The size of the ground state of a sum of two powers, from energies alone

In the continuum in three dimensions, H = −∇² + V(r) (ħ = 1, mass ½), with V(r) = r + √r. Without its wavefunction, bound the ground state's kinetic energy ⟨T⟩, ⟨r²⟩, ⟨1/r⟩, the probability P of r < 1, and the polarizability α, defined by the second-order shift −½αF² under a potential Fz. Each gap is relative to the middle of its interval.

Bounds are rounded outwards (lower ones down, upper ones up), and the least transition energy Δ is rounded down. Gaps and other percentages come from the printed numbers.

Validated node counts give 3.5179388 < E < 3.5179389 for the ground state, and put the lowest p level above 4.7981084. So every dipole transition costs at least Δ = 1.28016. The Thomas–Reiche–Kuhn sum Σ(Eₙ − E)|⟨n|z|0⟩|² = 1 then gives ⟨r²⟩ ≤ 3/Δ ≤ 2.3435 and ⟨T⟩ ≥ 3Δ/4 ≥ 0.96012 (Bertlmann–Martin).

For any f, the ground-state energy E(δ) of H + δf is concave in δ, with slope ⟨f⟩ at 0. So ⟨f⟩ lies between (E(δ) − E)/δ and (E − E(−δ))/δ, which need only lower bounds on E(±δ) and the upper bound on E. A numerical wavefunction was used to choose the size of δ, but any δ gives valid bounds.

For f = T, which changes the mass:
δ | E(δ) above | lower | E(−δ) above | upper | gap
0.1 | 3.61282 | 0.948 | 3.41614 | 1.018 | 7.1%
0.02 | 3.537431 | 0.974 | 3.498171 | 0.989 | 1.5%
0.004 | 3.5218591 | 0.9800 | 3.5140076 | 0.9829 | 0.30%

For f = r², H − δf is unbounded below, which gives no upper bound:
δ | E(δ) above | lower
0.05 | 3.629589 | 2.233
0.01 | 3.540986 | 2.304
0.002 | 3.5225799 | 2.3205

For f = 1/r:
δ | E(δ) above | lower | E(−δ) above | upper | gap
0.1 | 3.61109 | 0.931 | 3.42285 | 0.951 | 2.1%
0.02 | 3.5367226 | 0.9391 | 3.4990778 | 0.9431 | 0.43%
0.004 | 3.5217018 | 0.94072 | 3.5141728 | 0.94153 | 0.086%

For P, f is 1 inside r = 1 and 0 outside:
δ | E(δ) above | lower | E(−δ) above | upper | gap
0.5 | 3.65464 | 0.273 | 3.35886 | 0.319 | 16%
0.1 | 3.547005 | 0.2906 | 3.487975 | 0.2997 | 3.1%
0.02 | 3.5238233 | 0.2942 | 3.5120185 | 0.2961 | 0.64%

From ⟨T⟩ ≤ 0.9829, Heisenberg's inequality gives ⟨r²⟩ ≥ 2.25/⟨T⟩ ≥ 2.2891, and its Coulomb version gives ⟨1/r⟩ ≤ √⟨T⟩ ≤ 0.99142. The first is exact for a Gaussian and the second for an exponential. At the uncertified true values, ⟨T⟩ ≈ 0.98144, ⟨r²⟩ ≈ 2.3245 and ⟨1/r⟩ ≈ 0.94111, these two inequalities miss by 1.4% and 5.3%, while the sum rule misses ⟨r²⟩ by 0.82% and ⟨T⟩ by 2.2%.

Altogether 2.3205 ≤ ⟨r²⟩ ≤ 2.3435. Since α = 2Σ|⟨n|z|0⟩|²/(Eₙ − E), Cauchy–Schwarz with the sum rule gives α ≥ ⟨r²⟩²/4.5 ≥ 1.196 (Kirkwood), and replacing each denominator by Δ gives α ≤ 2⟨r²⟩/(3Δ) ≤ 1.221.

The same steps for other parameters, each with its own small δ:
- V = r + 0.2√r has Δ = 1.0747 and 0.8060 ≤ ⟨T⟩ ≤ 0.8211, so 2.740 ≤ ⟨r²⟩ ≤ 2.792, which miss the uncertified 2.7740 by 1.2% and 0.65%. Concavity gives ⟨r²⟩ ≥ 2.767, so 1.70 ≤ α ≤ 1.74.
- V = r + 4√r has Δ = 2.0263 and 1.519 ≤ ⟨T⟩ ≤ 1.572, so 1.431 ≤ ⟨r²⟩ ≤ 1.481, which miss the uncertified 1.4626 by 2.2% and 1.3%. Concavity gives ⟨r²⟩ ≥ 1.460, so 0.473 ≤ α ≤ 0.488.
- V = r + 15√r has Δ = 4.476 and 3.357 ≤ ⟨T⟩ ≤ 3.504, so 0.6421 ≤ ⟨r²⟩ ≤ 0.6703, which miss the uncertified 0.65968 by 2.7% and 1.6%. Concavity gives ⟨r²⟩ ≥ 0.6585, so 0.0963 ≤ α ≤ 0.0999.